Barta bounds for the 3dπ level of NB¹¹⁺ at R = 0.8

An electron in ℝ³ has H = −½Δ − 7/r_A − 5/r_B in atomic units, with A and B fixed 0.8 apart. With ξ = (r_A+r_B)/0.8 and η = (r_B−r_A)/0.8, 3dπ is ρe^(iφ)f(ξ)g(η), in cylindrical ρ and φ, where f has no node and g has one node. We enclose its energy E without any integral.

Bounds are rounded outwards (lower ones down, upper ones up). Gaps come from the printed bounds.

For E = −(25/8)p², 2r_Ar_B(H−E) acts on fg as the sum of
X = −(ξ²−1)∂² − 4ξ∂ + p²(ξ²−1) − 9.6ξ and Y = −(1−η²)∂² + 4η∂ + p²(1−η²) − 1.6η.
X's lowest eigenvalue α and Y's second β grow with p and cancel at 3dπ, so α + β ≥ 0 at some p proves E ≥ −(25/8)p². Barta's inequality, applied between the nodes, keeps them within the ranges of Xf/f and Yg/g for trial functions with the right numbers of nodes. These ratios have poles unless Xf and Yg vanish at the nodes.

From below, take p = 1.63, t = (ξ−1)/(ξ+1) in [0,1), and f = (ξ+1)^(0.95) e^(−1.63ξ)h(t). Then Xf/f has the term (3.26×2.95 − 9.6)ξ ≥ 0.017, and the rest is −4.997 − 1.8525t − [t(1−t)²h″ + (2 − 6.62t − 1.9t²)h′]/h. Put h = exp(∫v dt) with v = 0.24. That makes the rest
−5.477 − 0.3213t + 0.5712t² − 0.0576t³,
whose turning and end values are −5.4770 at t = 0, −5.5236 at 0.29 and −5.2847 at 1. Adding the ξ term's 0.017, α ≥ −5.507.
Put g = (η−0.16)exp(∫v dη) with v = ℓ + (η−0.16)(0.37 − 0.03η), where ℓ ≈ 0.3284 has the least degree that makes Yg vanish at 0.16. Then Yg/g = 2.6569 − 1.6η − 2.6569η² − (1−η²)(0.4473 + 0.1418η + 0.1243η² − 0.0225η³ + 0.0009η⁴) + 4η(0.2692 + 0.3748η − 0.03η²) − (−3.3651 − 0.7168η − 0.74η² + 0.06η³), the last bracket coming from differentiating the factor (η−0.16). That is
5.5747 + 0.0518η − 0.0948η² − 0.0157η³ + 0.1234η⁴ − 0.0225η⁵ + 0.0009η⁶,
whose turning and end values are 5.5906 at η = −1, 5.5300 at −0.65, 5.5823 at 0.34, 5.5820 at 0.50 and 5.6179 at 1. So β ≥ 5.530, α + β ≥ 0.023, and E ≥ −(25/8)(1.63)² ≥ −8.303. Here and below, coefficients are shown rounded, but each step and value uses the exact ones.

From above, take p = 1.6, and f = (ξ+1)^(1) e^(−1.6ξ)h(t). Then Xf/f has the term (3.2×3 − 9.6)ξ = 0, and the rest is −5.2 − 2t − [t(1−t)²h″ + (2 − 6.4t − 2t²)h′]/h. Put h = exp(∫v dt) with v = 0.24. That makes the rest
−5.68 − 0.522t + 0.595t² − 0.058t³,
whose turning and end values are −5.680 at t = 0, −5.800 at 0.47 and −5.664 at 1. So α ≤ −5.66.
Put g = (η−0.15)exp(∫v dη) with v = ℓ + (η−0.15)(0.35 − 0.02η), where ℓ ≈ 0.307 has the least degree that makes Yg vanish at 0.15. Then Yg/g = 2.56 − 1.6η − 2.56η² − (1−η²)(0.418 + 0.140η + 0.114η² − 0.014η³ + 0.0004η⁴) + 4η(0.254 + 0.353η − 0.02η²) − (−3.392 − 0.654η − 0.7η² + 0.04η³)
= 5.534 − 0.068η − 0.145η² + 0.034η³ + 0.114η⁴ − 0.014η⁵ + 0.0004η⁶,
whose turning and end values are 5.553 at η = −1, 5.529 at −0.73, 5.542 at −0.24, 5.446 at 0.85 and 5.456 at 1. So β ≤ 5.56, α + β ≤ −0.1, and E ≤ −(25/8)(1.6)² ≤ −8.00.

At p = 1.63, α's floor −5.507 becomes −6.84 without the coefficient 0.24. At p = 1.63, β's floor 5.530 becomes 4.99 with the node 0.16 at 0.11, 5.08 with the node 0.16 at 0.21, 3.87 without the coefficient 0.37 and 5.45 without the coefficient −0.03. Without (ξ+1)^(0.95), Xf/f would fall like −3.08ξ and give no bound.

Tuning p, the nodes and the polynomials in the two exponents, of the listed degrees in t and η, gives these bounds on E. It starts from a fit to the finite-difference results below. The slack is how far the floors lie under α and β at the true p.
degrees | lower | upper | gap/(−E) | slack under α, β | time
0, 1 | −11.1 | −6.8 | 52% | 1, 1 | 30 ms
0, 2 | −9.28 | −7.64 | 20% | 1, 0.04 | 60 ms
1, 3 | −8.25 | −8.13 | 1.5% | 0.009, 0.007 | 80 ms
1, 4 | −8.243 | −8.154 | 1.1% | 0.009, 0.001 | 90 ms
2, 5 | −8.2352 | −8.2330 | 0.027% | 0.001, 0.0002 | 90 ms
3, 7 | −8.23376 | −8.23365 | 0.0013% | 2×10⁻⁵, 2×10⁻⁶ | 0.1 s
4, 9 | −8.2337444 | −8.2337414 | 3.6×10⁻⁵% | 2×10⁻⁶, <10⁻⁶ | 0.1 s

Finite differences, uncertified, give E ≈ −8.23374 and α = −β ≈ −5.548, with g vanishing at η ≈ 0.156.